Is there a gap in a qubit chain with the moves 001 ↔ 111 and 010 ↔ 100?

Each site of an infinite chain has the states |0⟩, |1⟩, and H = Σhᵢ, where hᵢ acts on 3 consecutive sites as P₁ + P₂ + P₃, with orthogonal projectors on
P₁: |001⟩ − |111⟩
P₂: |010⟩ + 2|100⟩
P₃: |110⟩
Bound Δ, the infimum of the positive spectrum over all finite defects and domain walls between zero-energy states.

All bounds are rounded outwards (lower ones down, upper ones up). The percentage width comes from the printed bounds, as does the percentage after “at least”, which is rounded down.

Up to period 3, the repeating pattern on which no term acts is 0.

Upper bounds. H maps a finite defect in such patterns only to other shapes and positions of it, and any positive level among these is at least Δ (z is the Bloch phase per step, tried at ±1). A search of hundreds of defects for low levels gave this example:
- …000 1 000… reaches more than 1000 shapes. Keeping 3, 10, 40, 200, 1000 of them, always adding the narrowest neighbour (widths up to 4, 6, 8, 10, 12), and minimizing ⟨H²⟩/⟨H⟩, which ignores zero modes, gives Δ ≤ 0.606, 0.5788, 0.57712, 0.57700, 0.57700, the last at z = −1.

On 4 sites, h₁+h₂ splits the strings on which it acts into connected classes:
0001 0111: [[1,−1], [−1,1]]/2, eigenvalues 0, 1
0010 0100 1000 1110: [[7,4,0,−5], [4,10,4,0], [0,4,8,0], [−5,0,0,15]]/10, characteristic polynomial 25x⁴ − 100x³ + 131x² − 62x + 8, eigenvalues 0.204, 0.645, 1.36, 1.80
0011 0101 1001 1111: [[5,0,0,−5], [0,2,4,0], [0,4,13,−5], [−5,0,−5,10]]/10, characteristic polynomial x(x − 1)(20x² − 40x + 7), eigenvalues 0, (10 − √65)/10, 1, (10 + √65)/10
0110 (and 1 more with this spectrum): 1
1010 1100: [[1,2], [2,9]]/5, characteristic polynomial 5x² − 10x + 1, eigenvalues (5 − 2√5)/5, (5 + 2√5)/5

On 5 sites, h₁+h₂+h₃ has these lowest classes:
00001 00111 01011 10011 10101 11001 11111: [[5,−5,0,0,0,0,0], [−5,10,0,0,0,0,−5], [0,0,2,4,0,0,0], [0,0,4,13,0,0,−5], [0,0,0,0,2,4,0], [0,0,0,0,4,23,−5], [0,−5,0,−5,0,−5,15]]/10, characteristic polynomial 400x⁷ − 2800x⁶ + 7160x⁵ − 8220x⁴ + 4157x³ − 783x² + 55x − 1, eigenvalues 0.0274, 0.113, 0.148, 0.796, …
00011 00101 01001 01111 10001 10111 11101: [[5,0,0,−5,0,0,0], [0,7,4,0,0,0,−5], [0,4,15,−5,4,0,0], [−5,0,−5,10,0,0,0], [0,0,4,0,13,−5,0], [0,0,0,0,−5,5,0], [0,−5,0,0,0,0,15]]/10, characteristic polynomial (x − 1)(100x⁶ − 600x⁵ + 1309x⁴ − 1252x³ + 505x² − 82x + 4), eigenvalues 0.0838, 0.242, 0.371, 1, …
00110 01010 01100 10010 10100 11000 11110: [[15,0,0,0,0,0,−5], [0,4,4,4,0,0,0], [0,4,18,0,0,0,0], [0,4,0,15,4,0,−5], [0,0,0,4,10,4,0], [0,0,0,0,4,18,0], [−5,0,0,−5,0,0,20]]/10, characteristic polynomial (x − 2)(2500x⁶ − 20000x⁵ + 61975x⁴ − 93500x³ + 70126x² − 23164x + 2127), eigenvalues 0.143, 0.686, 1.11, 1.60, …

A short certificate, checked exactly, is M = 0.26{h₁,h₂} + 0.23{h₂,h₃} + 0.25{h₃,h₄} + 0.26{h₄,h₅} + 0.7{h₁,h₃} + 0.2{h₂,h₄} + 0.1{h₃,h₅} + 0.6{h₁,h₄} + 0.4{h₂,h₅} + {h₁,h₅} + ΣᵢΣ_P aᵢ(P) Pᵢ ≥ 0, where h = ΣP:
projector | a₁, a₂, a₃, a₄, a₅ | 1 − Σa
P₁ | −0.05, 0.25, 0.3, 0.16, 0.17 | 0.17
P₂ | 0.15, 0.13, 0.36, 0.23, −0.04 | 0.17
P₃ | −0.08, 0.32, 0.4, 0.16, 0.03 | 0.17
The anticommutators have total weight 1 at each distance up to 4, as in H², and farther terms commute and have products ≥ 0. So the translates of M add up to at most H² − 0.17H, and Δ ≥ 0.17.

Lower bounds. Let εₘ be the least nonzero level of m consecutive terms with open ends. Terms more than 2 apart commute, so their products are ≥ 0, and ‖h‖ ≤ 1. Squaring the block and adding its translates, as Knabe did, then gives Δ ≥ (mεₘ − 2²)/(m − 2), which no length below makes positive. More flexibly, a semidefinite program makes Σᵢⱼhᵢhⱼ/(m − |i − j|) − γΣhᵢ/m + Y⊗1 − 1⊗Y ≥ 0 on the block, where Y acts on the excited states of m − 1 terms, within each class of strings that they connect. Over all translates Y cancels and only distant products are missing, so H² ≥ γH and Δ ≥ γ.
m | largest matrix | εₘ ≥ | in the class of | unknowns in Y | γ | seconds
3 | 7 | 0.0273 | 00001 | 22 | fails (≈ −0.79) | 0.02
4 | 16 | 0.0955 | 000001 | 115 | 0.353 | 0.07
5 | 32 | 0.1321 | 0000001 | 485 | 0.506 | 0.2
6 | 63 | 0.1343 | 00000001 | 1989 | 0.5744 | 3
7 | 128 | 0.1364 | 000000001 | 8067 | 0.57639 | 90
8 | 256 | 0.1365 | 0000000001 | – | not run | 0.1

What mattered at m = 6. Each version of that inequality is limited by a worst block state (uncertified), whose products at distance 0, 1, … add up to about the best γ, in units of its energy. With Y = 0 it has 1, 8, 3, 55, 5, 28% of its energy on successive terms, whereas Y forces equal shares.
version | % of its energy in the leading parts of h | products by distance | γ
Y = 0 | P₁: 94, P₃: 4, P₂: 2 | 1.000, −0.184, −1.136, 0.050, 0.096, 0.001 | none
no products beyond distance 2 | P₂: 53, P₃: 37, P₁: 10 | 1.000, −1.000, 0.264 | 0.264
full | P₁: 50, P₂: 39, P₃: 11 | 1.000, −0.676, 0.128, 0.074, 0.044, 0.005 | 0.5744

So 0.57639 ≤ Δ ≤ 0.57700, a width of 0.11% of the upper bound. The level ε₈ ≤ 0.1366, with ≈0, 1, <1, 11, 2, 54, 6, 26% of its energy on successive terms, lies at least 76% below Δ: the ends put it inside the bulk gap.